Barta bounds for the 5fδ level of LiH³⁺ at R = 2.5

An electron in ℝ³ has H = −½Δ − 3/r_A − 1/r_B in atomic units, with A and B fixed 2.5 apart. With ξ = (r_A+r_B)/2.5 and η = (r_B−r_A)/2.5, 5fδ is ρ²e^(2iφ)f(ξ)g(η), in cylindrical ρ and φ, where f has one node and g has one node. We enclose its energy E without any integral.

Bounds are rounded outwards (lower ones down, upper ones up). Gaps come from the printed bounds.

For E = −(8/25)p², 2r_Ar_B(H−E) acts on fg as the sum of
X = −(ξ²−1)∂² − 6ξ∂ + p²(ξ²−1) − 10ξ and Y = −(1−η²)∂² + 6η∂ + p²(1−η²) − 5η.
X's second eigenvalue α and Y's second β grow with p and cancel at 5fδ, so α + β ≥ 0 at some p proves E ≥ −(8/25)p². Barta's inequality, applied between the nodes, keeps them within the ranges of Xf/f and Yg/g for trial functions with the right numbers of nodes. These ratios have poles unless Xf and Yg vanish at the nodes.

From below, take p = 1, t = (ξ−1)/(ξ+1) in [0,1), and f = (ξ+1)^(2) e^(−ξ)h(t). Then Xf/f has the term (2×5 − 10)ξ = 0, and the rest is −10 − 8t − [t(1−t)²h″ + (3 − 2t − 5t²)h′]/h. Put h = (t−0.609)exp(∫v dt) with v ≈ 0.3888, which makes Xf vanish at 0.609. That makes the rest
−6.2404 − 1.2918t + 1.4689t² − 0.1512t³,
whose turning and end values are −6.2404 at t = 0, −6.5388 at 0.47 and −6.2145 at 1. So α ≥ −6.539.
Put g = (η−0.2)exp(∫v dη) with v = ℓ + (η−0.2)(0.07), where ℓ = 0.625 has the least degree that makes Yg vanish at 0.2. Then Yg/g = 1 − 5η − η² − (1−η²)(0.4433 + 0.0855η + 0.0049η²) + 6η(0.611 + 0.07η) − (−6.11 − 1.25η − 0.14η²), the last bracket coming from differentiating the factor (η−0.2). That is
6.6667 − 0.1695η − 0.0016η² + 0.0855η³ + 0.0049η⁴,
whose turning and end values are 6.7540 at η = −1, 6.7597 at −0.83, 6.5758 at 0.80 and 6.5860 at 1. So β ≥ 6.575, α + β ≥ 0.036, and E ≥ −(8/25)(1)² ≥ −0.3200. Here and below, coefficients are shown rounded, but each step and value uses the exact ones.

From above, take p = 0.98, and f = (ξ+1)^(2.1) e^(−0.98ξ)h(t). Then Xf/f has the term (1.96×5.1 − 10)ξ ≤ −0.004, and the rest is −10.416 − 8.61t − [t(1−t)²h″ + (3 − 1.72t − 5.2t²)h′]/h. Put h = (t−0.622)exp(∫v dt) with v ≈ 0.459, which makes Xf vanish at 0.622. That makes the rest
−6.971 − 1.565t + 1.892t² − 0.211t³,
whose turning and end values are −6.971 at t = 0, −7.311 at 0.45 and −6.855 at 1. Adding the ξ term's −0.004, α ≤ −6.85.
Put g = (η−0.2)exp(∫v dη) with v = ℓ + (η−0.2)(0.06), where ℓ = 0.625 has the least degree that makes Yg vanish at 0.2. Then Yg/g = 0.960 − 5η − 0.960η² − (1−η²)(0.436 + 0.074η + 0.004η²) + 6η(0.613 + 0.06η) − (−6.13 − 1.25η − 0.12η²)
= 6.655 − 0.146η − 0.048η² + 0.074η³ + 0.004η⁴,
whose turning and end values are 6.682 at η = −1, 6.709 at −0.63 and 6.538 at 1. So β ≤ 6.71, α + β ≤ −0.14, and E ≤ −(8/25)(0.98)² ≤ −0.3073.

At p = 1, α's floor −6.539 becomes −8.20 with the node 0.609 at 0.599 and −7.73 with the node 0.609 at 0.619. At p = 1, β's floor 6.575 becomes 5.17 with the node 0.2 at 0.15, 5.52 with the node 0.2 at 0.25 and 6.25 without the coefficient 0.07. Without (ξ+1)^(2), Xf/f would fall like −4ξ and give no bound.

Tuning p, the nodes and the polynomials in the two exponents, of the listed degrees in t and η, gives these bounds on E. It starts from a fit to the finite-difference results below. The slack is how far the floors lie under α and β at the true p.
degrees | lower | upper | gap/(−E) | slack under α, β | time
1, 1 | −0.325 | −0.309 | 5.0% | 0.04, 0.4 | 80 ms
1, 2 | −0.3183 | −0.3120 | 2.0% | 0.04, 0.02 | 80 ms
2, 3 | −0.31726 | −0.31696 | 0.095% | 0.006, 0.001 | 70 ms
2, 4 | −0.31724 | −0.31697 | 0.085% | 0.006, 1×10⁻⁵ | 90 ms
3, 5 | −0.317143 | −0.317115 | 0.0088% | 0.0002, 2×10⁻⁶ | 80 ms
4, 7 | −0.3171399 | −0.3171385 | 0.00044% | 4×10⁻⁵, <10⁻⁶ | 0.1 s
5, 9 | −0.31713918 | −0.31713904 | 4.4×10⁻⁵% | 1×10⁻⁶, <10⁻⁶ | 0.1 s

Finite differences, uncertified, give E ≈ −0.317139 and α = −β ≈ −6.664, with f vanishing at t ≈ 0.611 and g vanishing at η ≈ 0.205.